The hyperfine ground state of a metal ion with 9 nuclei

A spin 1/2, S₁, has H = Σ A S₁·I (model values, MHz) with 1 × ¹⁹F (I = 1/2, A = 12), 1 × ¹⁴N (I = 1, A = 8), 4 × ¹⁹F (I = 1/2, A = 4), 2 × ¹H (I = 1/2, A = −6) and 1 × ⁵⁹Co (I = 7/2, A = −60). Bound the lowest energy E₀.

Bounds are rounded outwards (lower ones down, upper ones up), term by term in the sums for δ. Errors come from the printed bounds.

E₀ is at least the sum of the minima of H's parts, and for spins a ≤ b a dot product lies between −a(b+1) and ab. Nucleus by nucleus, E₀ ≥ −12×(1/2)×(1/2 + 1) − 8×(1/2)×(1 + 1) − 4×4×(1/2)×(1/2 + 1) − 2×6×(1/2)×(1/2) − 60×(1/2)×(7/2) = −137.

Call the groups' total spins S₂ to S₆. A star of bonds has no sign problem, so by Perron–Frobenius the ground state has each at its largest size, K = 1/2 for S₂, 1 for S₃, 4×1/2 = 2 for S₄, 2×1/2 = 1 for S₅ and 7/2 for S₆. Lieb–Mattis gives its total spin, S = |1/2 + 1 + 2 − 1 − 7/2 − 1/2| = 3/2. The collinear state gives E₀ ≤ −(1/2)×(12×1/2 + 8×1 + 4×2 + 6×1 + 60×7/2) = −119, and group by group E₀ ≥ −12×(1/2)×(1/2 + 1) − 8×(1/2)×(1 + 1) − 4×(1/2)×(2 + 1) − 6×(1/2)×1 − 60×(1/2)×(7/2) = −131.

Slice the couplings into nested layers, each with one coupling to a sum of spins S(…):
  4 S₁·S₂ ≥ −4×(1/2)×(1/2 + 1) = −3
  4 S₁·S(2,3) ≥ −4×(1/2)×(3/2 + 1) = −5
  4 S₁·S(2,3,4) ≥ −4×(1/2)×(7/2 + 1) = −9
  −6 S₁·S₅ ≥ −6×(1/2)×1 = −3
  −60 S₁·S₆ ≥ −60×(1/2)×(7/2) = −105
So E₀ ≥ −125.

The negative couplings give at least −108, and the positive ones can be treated better. For spin 1/2 and A > 0 the ground state has every group up and the central spin down, mixed with single flip-flops. Its energy is −ΣAK/2 − δ, where the secular equation reads δ = Σ A²K/(2ΣAK + 2δ − A). Here 2ΣAK = 44 and A²K = 12²×1/2 = 72, 8²×1 = 64, 4²×2 = 32. The right side falls with δ, so upper and lower bounds alternate, starting from half the largest A:
  δ ≤ 6 gives δ ≥ 72/44 + 64/48 + 32/52 ≥ 1.636 + 1.333 + 0.615 = 3.584
  δ ≥ 3.584 gives δ ≤ 72/39.168 + 64/43.168 + 32/47.168 ≤ 1.839 + 1.483 + 0.679 = 4.001
  δ ≤ 4.001 gives δ ≥ 72/40.002 + 64/44.002 + 32/48.002 ≥ 1.7999 + 1.4544 + 0.6666 = 3.9209
  δ ≥ 3.9209 gives δ ≤ 72/39.8418 + 64/43.8418 + 32/47.8418 ≤ 1.8072 + 1.4598 + 0.6689 = 3.9359
So E₀ ≥ −108 − (44/4 + 3.9359) = −122.9359.

From above, couple spins of sizes a and b to c (a ⊗ b → c), step by step. In a coupled state Sᵢ acts as gᵢS(X) (projection theorem), with g = 1 at first. Joining X to Y adds the energy G times the product S(X)·S(Y), where G = Σ A gᵢgⱼ over the bonds between them:
  Align S(1,5,6) to 5: g = 1/10 for spin 1/2, 1/5 for spin 1 and 7/10 for spin 7/2, inner bonds −6×0.5 − 60×1.75 = −108.
  Align S(2,3,4) to 7/2: g = 1/7 for spin 1/2, 2/7 for spin 1 and 4/7 for spin 2.
  S(1,5,6) with S(2,3,4), 5 ⊗ 7/2 → 3/2: product (3.75 − 30 − 15.75)/2 = −21, G = 12×(1/10)×(1/7) + 8×(1/10)×(2/7) + 4×(1/10)×(4/7) = 22/35, energy −13.2.
So E₀ ≤ −108 − 13.2 = −121.2, with S = 3/2.

Diagonalizing 161 states certifies −121.459 ≤ E₀ ≤ −121.458 MHz. Measured from the upper end, and relative to the 2.458 that it gains below the collinear state, the errors are 632% for nuclei, 388% for groups, 144% for layers, 60% for δ and 10% for the coupled state. At total Sᶻ = 3/2, ⟨Sᶻ⟩ ≈ 0.335 for S₁, −0.291 for S₂, −0.586 for S₃, −1.187 for S₄, 0.813 for S₅ and 2.416 for S₆.